Intermediate Hamiltonians for a Coulomb potential with delayed screening

In the continuum in three dimensions, H = −½∇² + V(r) in atomic units, with V(r) = −(1/r + 0.4)e^(−0.4r). Bound the lowest level E with ℓ = 0 and with ℓ = 1, by splitting off a solvable Coulomb Hamiltonian H₀ and projecting the rest on N functions. Errors, in brackets, are relative to the binding energy.

Bounds are rounded outwards (lower ones down, upper ones up), and the Sturmians' κ and Z in the safe direction. Errors come from the printed numbers.

Write H = H₀ + W with W > 0. By Cauchy–Schwarz, W ≥ Σ|i⟩(B⁻¹)ᵢⱼ⟨j| for any N functions, where Bᵢⱼ = ⟨i|1/W|j⟩. Bazley takes H₀'s lowest eigenstates, so the levels are bounded below by those of an N×N matrix, but capped at the first level of H₀ that is left out. Ritz's upper bound uses ⟨i|W|j⟩ in place of B⁻¹. Integrals and eigenvalues are enclosed in interval arithmetic, and errors are measured from the middle of a validated node count's interval. The tables give that matrix's lowest eigenvalue, the cap, and the resulting bounds.

For ℓ = 0, −0.42684228 < E < −0.42684227, and the next level is between −0.018587 and −0.018586. The base potential −1.05/r leaves W = 1.05/r + (−1/r − 0.4)e^(−0.4r). H₀'s levels begin −0.55125, −441/3200 and −49/800, and its first two reduced radial functions are r e^(−21r/20) and (1 − 21r/40)r e^(−21r/40). In the first, ⟨1/W⟩ ≈ 8.25616, whose inverse 0.121122 replaces ⟨W⟩ = 0.1245384. For N = 2, with normalized functions, B ≈ [[8.25616, 0.0730981], [0.0730981, 8.33590]] and B⁻¹ ≈ [[0.121131, −0.00106221], [−0.00106221, 0.119972]].
N | matrix's lowest | cap | lower | Ritz | lower, next level
1 | −0.43013 | −441/3200 | −0.4302 (0.79%) | −0.42671 (0.031%) | −0.138 (642%)
2 | −0.43012 | −49/800 | −0.4302 (0.79%) | −0.42671 (0.031%) | −0.0613 (230%)
3 | −0.43012 | −441/12800 | −0.4302 (0.79%) | −0.42671 (0.031%) | −0.0345 (86%)
4 | −0.43012 | −0.02205 | −0.4302 (0.79%) | −0.42671 (0.031%) | −0.0221 (19%)
6 | −0.43012 | −9/800 | −0.4302 (0.79%) | −0.42671 (0.031%) | −0.01888 (1.6%)

Bound Coulomb states are not complete, but the Sturmians Sₙ, which are r e^(−κr) times Laguerre polynomials orthonormal in the weight 1/r, are. With a base −Z/r, they make H₀ + ½κ² diagonal, with entries κ(n + 1) − Z for n = 0, 1, …. Projecting W on Sₙ/r then proves E ≥ −½κ² if that diagonal plus B⁻¹ is positive, and no omitted entry is negative. Any Z ≥ 1 keeps W positive, and Z is taken about as large as the omitted entries allow. The Ritz column uses its own κ, at which −½κ² is its result. For N = 1, κ = 0.92408 and Z = 1.84 give the entries −0.91592 and 0.00816, and B⁻¹ ≈ 0.9159218 lifts the first to 1.8×10⁻⁶. For N = 2, κ = 0.92397 and Z = 2.7 give the entries −1.77603, −0.85206 and 0.07191. Then B ≈ [[0.5619868787, 0.02634496065], [0.02634496065, 0.5229173267]], and the sum [[0.007583443, −0.08985976], [−0.08985976, 1.064815]] has determinant 1.9×10⁻⁷.
N | κ | Z | lower | Sturmian Ritz | time
1 | 0.92408 | 1.84 | −0.42697 (0.030%) | −0.4186 (1.9%) | 60 ms
2 | 0.92397 | 2.7 | −0.426861 (0.0044%) | −0.426808 (0.0080%) | 0.1 s
3 | 0.9239539 | 3.6 | −0.4268455 (0.00076%) | −0.426814 (0.0066%) | 0.3 s
From below, one Sturmian beats the best result with six bound states.

For ℓ = 1, −0.01540103 < E < −0.01540102. With the base −1.05/r, H₀'s levels begin −441/3200, −49/800 and −441/12800, and its first two reduced radial functions are r²e^(−21r/40) and (1 − 7r/40)r²e^(−7r/20). In the first, ⟨1/W⟩ ≈ 8.13249, whose inverse 0.122964 replaces ⟨W⟩ ≈ 0.123799. For N = 2, with normalized functions, B ≈ [[8.132494, −0.6482100], [−0.6482100, 12.41926]] and B⁻¹ ≈ [[0.123477, 0.00644476], [0.00644476, 0.0808565]].
N | matrix's lowest | cap | lower | Ritz
1 | −0.014849 | −49/800 | −0.0613 (298%) | −0.0140 (9.1%)
2 | −0.015518 | −441/12800 | −0.0345 (124%) | −0.015347 (0.35%)
3 | −0.015518 | −0.02205 | −0.0221 (43%) | −0.015349 (0.34%)
4 | −0.015518 | −49/3200 | −0.01552 (0.77%) | −0.015349 (0.34%)
6 | −0.015518 | −441/51200 | −0.01552 (0.77%) | −0.015349 (0.34%)
The cap sets the lower bound on E at N = 1, 2 and 3.

The deeper base −1.1/r, tuned for N = 6, has the levels −0.15125, −121/1800 and −121/3200. In its lowest state, ⟨1/W⟩ ≈ 7.30310, whose inverse 0.136928 replaces ⟨W⟩ = 8391713/60750000 ≈ 0.138135. For N = 2, with normalized functions, B ≈ [[7.3030954, −0.69210690], [−0.69210690, 11.332804]] and B⁻¹ ≈ [[0.1377253, 0.008411039], [0.008411039, 0.08875309]].
N | matrix's lowest | cap | lower | Ritz
1 | −0.01432 | −121/1800 | −0.0673 (337%) | −0.0131 (15%)
2 | −0.0154383 | −121/3200 | −0.0379 (146%) | −0.0153919 (0.059%)
3 | −0.0154384 | −0.0242 | −0.0242 (57%) | −0.0153919 (0.059%)
4 | −0.0154386 | −121/7200 | −0.0169 (9.7%) | −0.0153942 (0.044%)
6 | −0.0154386 | −121/12800 | −0.015439 (0.25%) | −0.0153956 (0.035%)
The cap sets the lower bound on E at N = 1, 2, 3 and 4.

With Sturmians, the entries are κ(n + 2) − Z. For N = 1, κ = 0.35 and Z = 1.05 give the entries −0.35 and 0, and B⁻¹ ≈ 0.520651 lifts the first to 0.17. For N = 2, κ = 0.263 and Z = 1.05 give the entries −0.524, −0.261 and 0.002. Then B ≈ [[1.522821, 0.5541429], [0.5541429, 1.689562]], and the sum [[0.221672, −0.244565], [−0.244565, 0.411082]] has determinant 0.031.
N | κ | Z | lower | Sturmian Ritz | time
1 | 0.35 | 1.05 | −0.0613 (298%) | none found | 90 ms
2 | 0.263 | 1.05 | −0.0346 (125%) | none found | 0.3 s
3 | 0.21 | 1.05 | −0.0221 (43%) | none found | 0.4 s
4 | 0.191 | 1.14 | −0.0183 (19%) | none found | 0.6 s
6 | 0.178 | 1.42 | −0.01585 (2.9%) | none found | 0.8 s
From below, these Sturmians don't beat the best result with six bound states.